The Hartree–Fock weight in 1,2,4-triazine, from energy moments

1,2,4-Triazine, C₃H₃N₃, is the planar ring N–N–CH–N–CH–CH, numbered 1 to 6 in that order. The ring atoms lie on a circle in the yz plane, with z pointing from its centre to N1 and numbers increasing from +z towards +y, and outside bonds are radial. It has N1–N2 = 1.33, N2–C3 = 1.33, C3–N4 = 1.33, N4–C5 = 1.32, C5–C6 = 1.41, C6–N1 = 1.33 and C–H = 1.09 Å. Ĥ is the Coulomb Hamiltonian of 6 π electrons (36 more are frozen) in 6 orbitals: π₁² π₂² π₃² of Hartree–Fock (RHF) in cc-pVDZ, and the 3 virtual π combinations closest to the STO-3G space. Its rounded integrals define a finite-basis problem, not the continuum one. Energies are in mEh, with totals counted from E(RHF) = −278.658 Eh. The Fock levels are π₁ −606 (21% on N2), π₂ −452 (38% on N4), π₃ −399 (33% on C6), π₄ 153 (30% on N1), π₅ 187 (37% on C3) and π₆ 401 (20% on C5). Percentages are uncertified weights of orbitals on atoms and, below, of vectors in excitations i → a of the RHF determinant (only the largest are listed).

ψ is the lowest of 175 ¹A′ states (in Cs), with energy E₀. Bound w = |⟨Φ|ψ⟩|², for the RHF determinant Φ, from its Lanczos coefficients a_k (diagonal) and b_k, which encode its energy moments, and a sharp floor under the second level. Bounds are rounded outwards. Widths are taken from the printed bounds; other table entries, intermediate steps and diagnostics use unrounded values.

As exceptions, (V/D)², the share of the variance and the share of the slack come from the printed numbers.

The second ¹A′ level (47% π₃ → π₄), rounded down, is β = 156. A verified Cholesky factorization of Ĥ − β plus a rank-one term proves that only ψ lies below it (this step needs the whole matrix, and is not timed below). So w is Φ's whole weight below 156. These are the heaviest excitations in ψ, each with the norm V and mean energy D of its part of ĤΦ, and the first-order weight (V/D)² (all uncertified):
excitation | coupling V | energy D | (V/D)² | weight in ψ
π₂ π₃ → π₄ π₅ | 106 | 793 | 0.018 | 0.026
π₂² → π₄² | 91 | 701 | 0.017 | 0.020
π₃² → π₅² | 80 | 676 | 0.014 | 0.016
π₁ π₂ → π₄ π₆ | 96 | 1267 | 0.0057 | 0.014
π₁ π₃ → π₅ π₆ | 83 | 1225 | 0.0046 | 0.011

Their V² make up 66% of the variance, b₁² = 252.70². With a₁ = 0, Cantelli's inequality gives w ≥ 156²/(156² + 252.70²) ≈ 0.275. Next, a₂ = 861.08, so the Ritz values are 430.54 ∓ √(430.54² + 252.70²) = −68.68 and 929.76. As E₀ is below the first, averaging (Ĥ − 929.76)² in Φ gives w ≤ (252.70² + 929.76²)/998.44² ≈ 0.932 (Gauss). For the other side, the pivots of the Lanczos matrix minus β start from d₁ = −156, with d₂ = 861.08 − 156 + 252.70²/156 = 1114.4. Closing the chain with a* = β + b₂²/d₂ = 156 + 417.71²/1114.4 = 312.6 makes β an eigenvalue, with the levels −113.1, 156 and 1130.8 (Gauss–Radau) and the lowest eigenvector (1, −0.4478, 0.4393). No spectrum with these moments has less weight below β (Chebyshev–Markov–Stieltjes), so w ≥ 1/(1 + 0.4478² + 0.4393²) ≈ 0.717.

Repeating this for 7 steps (0.2 ms to find a_k and b_k), the lowest levels also enclose E₀ (Lehmann, Ritz). The last column uses the uncertified w = 0.8900:
k | a_k | b_k | d_k | a* | E₀ ≥ | E₀ ≤ | w ≥ | w ≤ | width/(1 − w)
1 | 0 | 253 | −156 | −253 | −409.4 | 0 | 0.275 | 1 | 6.6
2 | 861 | 418 | 1114 | 313 | −113.2 | −68.6 | 0.717 | 0.932 | 2.0
3 | 1243 | 632 | 930 | 585 | −89.4 | −79.0 | 0.833 | 0.903 | 0.64
4 | 1821 | 678 | 1236 | 528 | −83.4 | −81.2 | 0.875 | 0.894 | 0.17
5 | 1644 | 488 | 1116 | 369 | −82.00 | −81.72 | 0.8878 | 0.8906 | 0.025
6 | 1632 | 730 | 1263 | 578 | −81.830 | −81.775 | 0.88957 | 0.89019 | 0.0056
7 | 1299 | 598 | 721 | 651 | −81.807 | −81.792 | 0.88984 | 0.89004 | 0.0018

At k = 3, 81% of the slack is in the lower bound, whose spectrum puts 0.10 at 156. The true second level has 1.2×10⁻⁵, and the heaviest excited levels have 0.034 at 465 (22% π₁ → π₅), 0.013 at 488 (14% π₃² → π₅²) and 0.015 at 519 (24% π₂ → π₆), uncertified. Lowering β to 37 or −34 would leave w ≥ 0.700 or 0.317. Knowing E₀ = −81.80 would give Eckart's w ≥ 156/237.80 ≈ 0.656, and Gordon's w ≤ 1/(1 + (81.80/252.70)²) ≈ 0.906, and then [0.857, 0.893] at k = 2, [0.8828, 0.8905] at k = 3 and [0.8885, 0.8901] at k = 4.